The hyperfine ground state of a quantum dot with 225 nuclei

A spin 1/2, S₁, has H = Σ A S₁·I (model values, MHz) with 1 × ⁷¹Ga (I = 3/2, A = 60), 24 × ²⁷Al (I = 5/2, A = 15), 100 × ⁷¹Ga (I = 3/2, A = 4) and 100 × ⁷¹Ga (I = 3/2, A = 3). Bound the lowest energy E₀.

Bounds are rounded outwards (lower ones down, upper ones up), term by term in the sums for δ and for the coupled state. Errors come from the printed bounds.

E₀ is at least the sum of the minima of H's parts, and for spins a ≤ b a dot product lies between −a(b+1) and ab. Nucleus by nucleus, E₀ ≥ −60×(1/2)×(3/2 + 1) − 24×15×(1/2)×(5/2 + 1) − 100×4×(1/2)×(3/2 + 1) − 100×3×(1/2)×(3/2 + 1) = −1580.

Call the groups' total spins S₂ to S₅. A star of bonds has no sign problem, so by Perron–Frobenius the ground state has each at its largest size, K = 3/2 for S₂, 24×5/2 = 60 for S₃, 100×3/2 = 150 for S₄ and 100×3/2 = 150 for S₅. Lieb–Mattis gives its total spin, S = |3/2 + 60 + 150 + 150 − 1/2| = 361. The collinear state gives E₀ ≤ −(1/2)×(60×3/2 + 15×60 + 4×150 + 3×150) = −1020, and group by group E₀ ≥ −60×(1/2)×(3/2 + 1) − 15×(1/2)×(60 + 1) − 4×(1/2)×(150 + 1) − 3×(1/2)×(150 + 1) = −1061.

Slice the couplings into nested layers, each with one coupling to a sum of spins S(…):
  45 S₁·S₂ ≥ −45×(1/2)×(3/2 + 1) = −56.25
  11 S₁·S(2,3) ≥ −11×(1/2)×(123/2 + 1) = −343.75
  S₁·S(2,3,4) ≥ −1×(1/2)×(423/2 + 1) = −106.25
  3 S₁·S(2,3,4,5) ≥ −3×(1/2)×(723/2 + 1) = −543.75
So E₀ ≥ −1050.

For spin 1/2 and A > 0 the ground state has every group up and the central spin down, mixed with single flip-flops. Its energy is −ΣAK/2 − δ, where the secular equation reads δ = Σ A²K/(2ΣAK + 2δ − A). Here 2ΣAK = 4080 and A²K = 60²×3/2 = 5400, 15²×60 = 13500, 4²×150 = 2400, 3²×150 = 1350. The right side falls with δ, so upper and lower bounds alternate, starting from half the largest A:
  δ ≤ 30 gives δ ≥ 5400/4080 + 13500/4125 + 2400/4136 + 1350/4137 ≥ 1.323 + 3.272 + 0.58 + 0.326 = 5.501
  δ ≥ 5.501 gives δ ≤ 5400/4031.002 + 13500/4076.002 + 2400/4087.002 + 1350/4088.002 ≤ 1.34 + 3.313 + 0.588 + 0.331 = 5.572
  δ ≤ 5.572 gives δ ≥ 5400/4031.144 + 13500/4076.144 + 2400/4087.144 + 1350/4088.144 ≥ 1.3395 + 3.3119 + 0.5872 + 0.3302 = 5.5688
  δ ≥ 5.5688 gives δ ≤ 5400/4031.1376 + 13500/4076.1376 + 2400/4087.1376 + 1350/4088.1376 ≤ 1.3396 + 3.312 + 0.5873 + 0.3303 = 5.5692
So E₀ ≥ −(4080/4 + 5.5692) = −1025.5692, and E₀ ≤ −1025.5688.

From above, couple spins of sizes a and b to c (a ⊗ b → c), step by step. In a coupled state Sᵢ acts as gᵢS(X) (projection theorem), with g = 1 at first. Joining X to Y adds the energy G times the product S(X)·S(Y), where G = Σ A gᵢgⱼ over the bonds between them:
  Align S(2,3,4,5) to 723/2: g = 1/241 for spin 3/2, 40/241 for spin 60 and 100/241 for spin 150.
  S₁ with S(2,3,4,5), 1/2 ⊗ 723/2 → 361: product (130682 − 0.75 − 131043.75)/2 = −181.25, G = 60×(1/241) + 15×(40/241) + 4×(100/241) + 3×(100/241) = 1360/241, energy < −1022.8.
So E₀ ≤ −1022.8, with S = 361.

Diagonalizing 5 states certifies −1025.5690 ≤ E₀ ≤ −1025.5689 MHz. Measured from the upper end, and relative to the 5.5689 that it gains below the collinear state, the errors are 9956% for nuclei, 636% for groups, 439% for layers, <0.01% for δ's lower bound on E₀ and 50% for the coupled state. At total Sᶻ = 361, ⟨Sᶻ⟩ ≈ −0.497 for S₁, 1.499 for S₂, 59.998 for S₃, 150.000 for S₄ and 150.000 for S₅.